The total spin of the ground state of a Heisenberg magnet on a sawtooth ring of four triangles

Site i has spin sᵢ and spin vector Sᵢ (ħ = 1). How large can the total spin of a ground state be, and how much does a larger spin cost?
  H = S₁·S₂ + S₁·S₃ + S₁·S₇ + S₁·S₈ + S₂·S₃ + S₃·S₄ + S₃·S₅ + S₄·S₅ + S₅·S₆ + S₅·S₇ + S₆·S₇ + S₇·S₈, with spin 1 on sites 1, 3, 5 and 7; 1/2 on sites 2, 4, 6 and 8

First take the state with
  S₃ + S₇ (spin 2) and S₁ + S₅ (spin 2) coupled to spin 0, with scalar product −6
  the singlet S₂·S₈ = −3/4
  S₄ᶻ = S₆ᶻ = 1/2
In a group of sites at its largest spin p, Sᵢ acts as sᵢ/p times the group's spin, and an inner bond gives sᵢsⱼ. A bond between separate factors of the state gives ⟨Sᵢᶻ⟩⟨Sⱼᶻ⟩. This gives ⟨H⟩ = −3/2 − 3/2 − 3/2 − 3/2 = −6.

Over all pairs of a group with total spin S, Σ Sᵢ·Sⱼ = [S(S+1) − Σ sᵢ(sᵢ+1)]/2. When a block's field μ equals one of its allowed values of S, S(S+1)/2 − μS is least there. A multiplet of spin 3 or more has a member with Σᵢ Sᵢᶻ ≥ 3. On it, write H as the sum of the left sides in
  (3/2)(−S₂ᶻ) ≥ −3/4
  (3/2)(−S₄ᶻ) ≥ −3/4
  (3/2)(−S₆ᶻ) ≥ −3/4
  (3/2)(−S₈ᶻ) ≥ −3/4
  S₁·S₂ + S₁·S₃ + S₂·S₃ − (3/2)(S₁ + S₂ + S₃)ᶻ ≥ (15/4 − 2·2 − 3/4)/2 − 9/4 = −11/4
  S₁·S₇ + S₁·S₈ + S₇·S₈ − (3/2)(S₁ + S₇ + S₈)ᶻ ≥ −11/4
  S₃·S₄ + S₃·S₅ + S₄·S₅ − (3/2)(S₃ + S₄ + S₅)ᶻ ≥ −11/4
  S₅·S₆ + S₅·S₇ + S₆·S₇ − (3/2)(S₅ + S₆ + S₇)ᶻ ≥ −11/4
  3Σᵢ Sᵢᶻ ≥ 9
The shared terms add up: −3/2 − 1·(3/2) + 3 = 0 for S₂ᶻ, S₄ᶻ, S₆ᶻ, S₈ᶻ; −1·(3/2) − 1·(3/2) + 3 = 0 for S₁ᶻ, S₃ᶻ, S₇ᶻ, S₅ᶻ. So its energy is at least −5.

Every ground state therefore has spin at most 2, and reaching spin 3 costs at least −5 + 6 = 1. Numerically (uncertified) the two energies are −6.889 and −4.084, so that is 36% of the true cost.